Energy bounds for the spin-½ XX chain with bonds from the substitution A → AAB, B → BBA

An infinite chain has spins Sₙ of length ½ (ħ = 1). A bond of type A adds SˣₙSˣₙ₊₁ + SʸₙSʸₙ₊₁ to H, and one of type B adds 0.5 (SˣₙSˣₙ₊₁ + SʸₙSʸₙ₊₁). The letters are those of the infinite word that A → AAB, B → BBA generates. Bound the ground-state energy per site, e.

Bounds are rounded outwards (lower ones down, upper ones up). Gaps come from the printed bounds.

The word begins AABAABBBAAABAABBBABBABBA. The letter counts transform by [[2, 1], [1, 2]], with leading eigenvalue 3, so A and B have frequencies 1/2 and 1/2. Counting longer words in the substituted ones gives theirs likewise. Share each term equally among the windows of three spins that hold it. H is the sum of the windows' operators, so e is at least the mean of their lowest levels.

bonds | frequency | operator | lowest level
AA | 1/4 | 0.5 (Sˣ₁Sˣ₂ + Sʸ₁Sʸ₂) + 0.5 (Sˣ₂Sˣ₃ + Sʸ₂Sʸ₃) | −√2/4 ≈ −0.3536
AB | 1/4 | 0.5 (Sˣ₁Sˣ₂ + Sʸ₁Sʸ₂) + 0.25 (Sˣ₂Sˣ₃ + Sʸ₂Sʸ₃) | −√5/8 ≈ −0.2795
BA | 1/4 | 0.25 (Sˣ₁Sˣ₂ + Sʸ₁Sʸ₂) + 0.5 (Sˣ₂Sˣ₃ + Sʸ₂Sʸ₃) | −√5/8 ≈ −0.2795
BB | 1/4 | 0.25 (Sˣ₁Sˣ₂ + Sʸ₁Sʸ₂) + 0.25 (Sˣ₂Sˣ₃ + Sʸ₂Sʸ₃) | −√2/8 ≈ −0.1768

So e ≥ −0.2724.

On four spins equal shares give −0.2829. Shares may depend on the word, if they still add up along the chain. These optimized and rounded ones do better:

bonds | frequency | operator | lowest level
AAA | 1/12 | 0.3 (Sˣ₁Sˣ₂ + Sʸ₁Sʸ₂) + 0.4 (Sˣ₂Sˣ₃ + Sʸ₂Sʸ₃) + 0.3 (Sˣ₃Sˣ₄ + Sʸ₃Sʸ₄) | −√13/10 ≈ −0.3606
AAB | 1/6 | 0.3 (Sˣ₁Sˣ₂ + Sʸ₁Sʸ₂) + 0.55 (Sˣ₂Sˣ₃ + Sʸ₂Sʸ₃) + 0.15 (Sˣ₃Sˣ₄ + Sʸ₃Sʸ₄) | −√202/40 ≈ −0.3553
ABA | 1/12 | 0.15 (Sˣ₁Sˣ₂ + Sʸ₁Sʸ₂) + 0.2 (Sˣ₂Sˣ₃ + Sʸ₂Sʸ₃) + 0.15 (Sˣ₃Sˣ₄ + Sʸ₃Sʸ₄) | −√13/20 ≈ −0.1803
ABB | 1/6 | 0.15 (Sˣ₁Sˣ₂ + Sʸ₁Sʸ₂) + 0.25 (Sˣ₂Sˣ₃ + Sʸ₂Sʸ₃) + 0.1 (Sˣ₃Sˣ₄ + Sʸ₃Sʸ₄) | −√2/8 ≈ −0.1768
BAA | 1/6 | 0.15 (Sˣ₁Sˣ₂ + Sʸ₁Sʸ₂) + 0.55 (Sˣ₂Sˣ₃ + Sʸ₂Sʸ₃) + 0.3 (Sˣ₃Sˣ₄ + Sʸ₃Sʸ₄) | −√202/40 ≈ −0.3553
BAB | 1/12 | 0.15 (Sˣ₁Sˣ₂ + Sʸ₁Sʸ₂) + 0.7 (Sˣ₂Sˣ₃ + Sʸ₂Sʸ₃) + 0.15 (Sˣ₃Sˣ₄ + Sʸ₃Sʸ₄) | −√58/20 ≈ −0.3808
BBA | 1/6 | 0.1 (Sˣ₁Sˣ₂ + Sʸ₁Sʸ₂) + 0.25 (Sˣ₂Sˣ₃ + Sʸ₂Sʸ₃) + 0.15 (Sˣ₃Sˣ₄ + Sʸ₃Sʸ₄) | −√2/8 ≈ −0.1768
BBB | 1/12 | 0.1 (Sˣ₁Sˣ₂ + Sʸ₁Sʸ₂) + 0.3 (Sˣ₂Sˣ₃ + Sʸ₂Sʸ₃) + 0.1 (Sˣ₃Sˣ₄ + Sʸ₃Sʸ₄) | −√13/20 ≈ −0.1803

So e ≥ −0.2692.

From above, cut the chain into blocks in symmetrized ground states, so that cut bonds average to zero. For example, open blocks have ground energies −0.500 for A, −0.250 for B, −1.118 for AAA, −0.901 for AAB, −1.031 for ABA, −0.791 for ABB, −0.707 for BAB and −0.559 for BBB. Optimized cuts give e ≤ −0.194 for blocks of up to 2 spins, −0.223 for 4, −0.231 for 6, −0.235 for 8, −0.237 for 10, −0.238 for 12 and −0.239 for 14. With up to six, the main blocks are ABBAB (17% of the spins), AABAA (17%) and BAAA (14%). After 6 substitutions A and B become blocks of 729 and 729 spins that tile the chain with the frequencies of A and B. On them, matrix-product states of bond dimension 16 have energies of at most −177.76 and −177.80, so the mean energy over the mean length gives e ≤ −0.2438.

In the optimized lower bounds below, each window may pass to the next any operator on their common spins, which can beat the shares printed above. A gap is the distance to −0.2438, as a fraction of |e| ≈ 0.2438.

spins | words | equal shares | gap | optimized | gap | time
3 | 4 | −0.2724 | 12% | −0.2724 | 12% | 0.1 s
4 | 8 | −0.2829 | 16% | −0.269 | 10% | 0.5 s
5 | 12 | −0.263 | 7.9% | −0.255 | 4.6% | 1 s
6 | 16 | −0.267 | 9.5% | −0.2522 | 3.4% | 5 s

Hence −0.2522 ≤ e ≤ −0.2438. The lower bound comes from the optimized windows of six spins in this table, by a separate certificate that is not printed.